A particle in a wavy disc with the harmonics 1, 2 and 5

A hard wall follows (0.8ρ cos t, ρ sin t), with ρ = 1 + 0.2 cos t − 0.1 cos 2t − 0.05 cos 5t. Bound the lowest eigenvalue λ of the continuum −∇² inside.

Bounds, including those on the sums u and v, are rounded outwards (lower ones down, upper ones up). Percentages come from the printed bounds.

The area is 0.821π, so Faber–Krahn gives λ ≥ 7.044. In polar coordinates, these two sums solve −∇²ψ = k²ψ exactly, for k = 2.73 and 2.84:

u = J₀(2.73r) + 0.5 J₁(2.73r) cos θ − 0.59 J₂(2.73r) cos 2θ − 0.16 J₃(2.73r) cos 3θ − 0.11 J₄(2.73r) cos 4θ − 2.1 J₅(2.73r) cos 5θ
v = J₀(2.84r) + 0.61 J₁(2.84r) cos θ − 0.63 J₂(2.84r) cos 2θ − 0.16 J₃(2.84r) cos 3θ − 0.09 J₄(2.84r) cos 4θ − 1.6 J₅(2.84r) cos 5θ

Along the part of the wall that symmetry doesn't repeat, with each term rounded to four decimals and left out if that gives zero:

t | r, θ | u on the wall | v on the wall
0° | 0.840, 0.0° | 0.0592 + 0.2705 − 0.2435 − 0.0286 − 0.0061 − 0.0278 = 0.0237 | 0.0100 + 0.3192 − 0.2700 − 0.0313 − 0.0057 − 0.0253 = −0.0031
15° | 0.891, 18.5° | −0.0146 + 0.2432 − 0.2054 − 0.0185 − 0.0020 + 0.0016 = 0.0043 | −0.0637 + 0.2830 − 0.2265 − 0.0201 − 0.0019 + 0.0015 = −0.0277
30° | 0.997, 35.8° | −0.1516 + 0.1764 − 0.0876 + 0.0124 + 0.0086 + 0.0595 = 0.0177 | −0.1974 + 0.1976 − 0.0952 + 0.0134 + 0.0080 + 0.0538 = −0.0198
45° | 1.066, 51.3° | −0.2277 + 0.1163 + 0.0626 + 0.0421 + 0.0119 + 0.0182 = 0.0234 | −0.2689 + 0.1254 + 0.0673 + 0.0451 + 0.0110 + 0.0164 = −0.0037
60° | 1.073, 65.2° | −0.2353 + 0.0765 + 0.1853 + 0.0457 + 0.0022 − 0.0678 = 0.0066 | −0.2758 + 0.0821 + 0.1987 + 0.0489 + 0.0020 − 0.0610 = −0.0051
75° | 1.077, 77.9° | −0.2390 + 0.0379 + 0.2608 + 0.0283 − 0.0091 − 0.0722 = 0.0067 | −0.2792 + 0.0405 + 0.2796 + 0.0302 − 0.0084 − 0.0649 = −0.0022
90° | 1.100, 90.0° | −0.2611 + 0.2868 − 0.0146 = 0.0111 | −0.2992 + 0.3061 − 0.0134 = −0.0065
105° | 1.070, 102.1° | −0.2321 − 0.0386 + 0.2605 − 0.0279 − 0.0089 + 0.0703 = 0.0233 | −0.2729 − 0.0415 + 0.2795 − 0.0299 − 0.0082 + 0.0632 = −0.0098
120° | 0.930, 114.8° | −0.0677 − 0.1021 + 0.1727 − 0.0345 + 0.0014 + 0.0364 = 0.0062 | −0.1161 − 0.1174 + 0.1894 − 0.0375 + 0.0013 + 0.0330 = −0.0473
135° | 0.745, 128.7° | 0.2037 − 0.1794 + 0.0467 − 0.0194 + 0.0036 − 0.0037 = 0.0515 | 0.1569 − 0.2159 + 0.0523 − 0.0213 + 0.0034 − 0.0034 = −0.0280
150° | 0.627, 144.2° | 0.3917 − 0.2345 − 0.0529 − 0.0042 + 0.0017 − 0.0071 = 0.0947 | 0.3517 − 0.2874 − 0.0598 − 0.0046 + 0.0016 − 0.0065 = −0.0050
165° | 0.597, 161.5° | 0.4376 − 0.2716 − 0.1247 + 0.0069 − 0.0005 − 0.0003 = 0.0474 | 0.3998 − 0.3341 − 0.1413 + 0.0077 − 0.0005 − 0.0002 = −0.0686
180° | 0.600, 180.0° | 0.4337 − 0.2867 − 0.1572 + 0.0124 − 0.0018 + 0.0058 = 0.0062 | 0.3957 − 0.3526 − 0.1781 + 0.0137 − 0.0017 + 0.0053 = −0.1177

A fine grid with a bound on the second derivative proves u ≥ 0.0018 and v ≤ −0.0012 on the whole wall. As v(0) = 1, a nodal domain of v lies inside, so λ ≤ 2.84² = 8.0656. If u were negative somewhere inside, that nodal domain would have the level 2.73², and so by Faber–Krahn an area of at least 0.7759π. For r ≤ 0.25, |Jₘ(x)| ≤ (x/2)ᵐ/m! gives u ≥ J₀(0.6825) − 0.207 > 0. The remaining area 0.7585π is too small. So u is positive, and by Barta λ ≥ 2.73² = 7.4529. Linear programs for the coefficients, which must leave a margin for the gaps in the grid, give:

highest order | lower | upper | gap/upper | time
0 | 4.7 | 16.3 | 71% | 0.3 s
1 | 4.7 | 11.1 | 58% | 0.6 s
2 | 6.97 | 8.51 | 18% | 0.4 s
4 | 7.09 | 8.34 | 15% | 0.5 s
7 | 7.59 | 7.98 | 4.9% | 0.8 s
11 | 7.738 | 7.820 | 1.0% | 1.1 s
17 | 7.754 | 7.803 | 0.63% | 1.6 s

The best lower bound, 7.754, beats Faber–Krahn by 10%.